Replacing the long-range repulsion in the dication of vinylcyclobutadiene by a short-range lower bound

The neutral parent is C₆H₆, with the SMILES C=CC1=CC=C1. Its six carbons, numbered in that order, have one π orbital each, and the six bonds are 1–2–3–4–5–6 and 3–6. The Hamiltonian is H = −t Σ hᵢⱼ + U Σ nᵢ↑nᵢ↓ + Σ Vᵢⱼ(nᵢ − 1)(nⱼ − 1), where hᵢⱼ = Σσ (c†ᵢσ cⱼσ + h.c.) hops along a bond. Here t = 2.4 eV and U = 11.13 eV. The geometry is idealized as flat, with bonds of 1.4 Å, regular rings, radial bonds from the rings and 120° angles in the chains; 1–2–3–6 is trans. The last sum has each pair of atoms once. At r Å apart, Vᵢⱼ is the Mataga–Nishimoto form U/(1 + Ur/14.4) rounded to 0.01 eV, which at the shortest distances gives 5.35 eV at 1.40 Å, 4.40 eV at 1.98 Å and 3.87 eV at 2.425 Å.

E₀ is the lowest energy of this finite Pariser–Parr–Pople model with four π electrons. How much of the repulsion can a short-range model keep, while staying below it as an operator?

Bounds are rounded outwards (lower ones down, upper ones up), and the uniform repulsion W is rounded down. Errors come from the printed numbers.

Up to one-body terms the repulsion is ½Σᵢⱼ Vᵢⱼnᵢnⱼ, with Vᵢᵢ = U. Its rows are:
atom 1: 11.13, 5.35, 3.87, 3.28, 2.59, 2.83
atom 2: 5.35, 11.13, 5.35, 3.71, 3.08, 3.71
atom 3: 3.87, 5.35, 11.13, 5.35, 4.40, 5.35
atom 4: 3.28, 3.71, 5.35, 11.13, 5.35, 4.40
atom 5: 2.59, 3.08, 4.40, 5.35, 11.13, 5.35
atom 6: 2.83, 3.71, 5.35, 4.40, 5.35, 11.13

Put xᵢ = nᵢ − ρᵢ, with ρ = (0.52, 0.85, 0.82, 0.56, 0.72, 0.53) rounded from the density of H's numerical ground state, so that Σxᵢ = 0; all eigenvalues below are on such neutral vectors. If V − W is positive semidefinite on them, dropping ½x·(V − W)x can only lower the energy. This is Onsager's argument, and it leaves the repulsion W and a one-body potential. The simpler model's ground state, tried in the full H, also gives an upper bound. A uniform on-site W can be as large as V's least eigenvalue, 4.662 eV, whose charge pattern is (0.17, −0.36, 0.63, −0.42, 0.35, −0.38). With W = 4.66 eV, the dropped term's mean in H's numerical ground state is spread over V's eigenvectors as follows.

eigenvalue v | ⟨x²⟩ along it | ½(v − 4.66)⟨x²⟩
4.662 | 0.5603 | 0.001
5.379 | 0.5141 | 0.185
6.549 | 0.3830 | 0.362
6.888 | 0.3735 | 0.416
10.849 | 0.1602 | 0.496

A small semidefinite program then chooses, for each of two ranges, a W that is positive semidefinite on neutral vectors and makes that mean nearly least, and V − W ⪰ 0 is checked exactly after rounding. The table has each entry where some W isn't 0.

atom or pair | V | W on-site | W up to one bond
1 | 11.13 | 7.40 | 8.69
2 | 11.13 | 3.62 | 8.16
3 | 11.13 | 4.95 | 5.50
4 | 11.13 | 3.47 | 6.65
5 | 11.13 | 6.12 | 7.92
6 | 11.13 | 3.87 | 6.35
1–2 | 5.35 | 0 | 2.88
2–3 | 5.35 | 0 | 1.07
3–4 | 5.35 | 0 | 0.31
3–6 | 5.35 | 0 | 0.39
4–5 | 5.35 | 0 | 1.52
5–6 | 5.35 | 0 | 1.53

Each interacting model's energy is certified by Cholesky factorization in every spin sector, in about 0.03 s. The best determinant found, which breaks spin symmetry with |n↑ − n↓| up to 0.37, gives −7.827 eV, which is 1.072 eV above the last row's upper bound. Errors are measured from that bound, as shares of this correlation energy.

W | largest eigenvalue of V − W | dropped term's mean in H's state | Σ⟨nᵢ↑nᵢ↓⟩ in the simpler model | E₀ ≥ | E₀ ≤ | lower bound's error
none (Hartree) | 10.85 | 6.098 | 0.68 | −15.923 | −7.496 | 655%
uniform on-site | 6.19 | 1.460 | 0.43 | −10.450 | −8.791 | 145%
on-site | 5.77 | 1.267 | 0.43 | −10.260 | −8.790 | 127%
up to one bond | 0.79 | 0.133 | 0.39 | −9.035 | −8.897 | 13%
all of V | 0.00 | 0.000 | 0.38 | −8.900 | −8.899 | –

Cutting V off in the fluctuations x, while keeping the one-body potential, isn't safe. Taking U alone or U and the bonds' Vᵢⱼ as W leaves least eigenvalues of −6.47 and −6.65 eV in V − W, and gives energies of about −4.417 and −8.706 eV, both above E₀.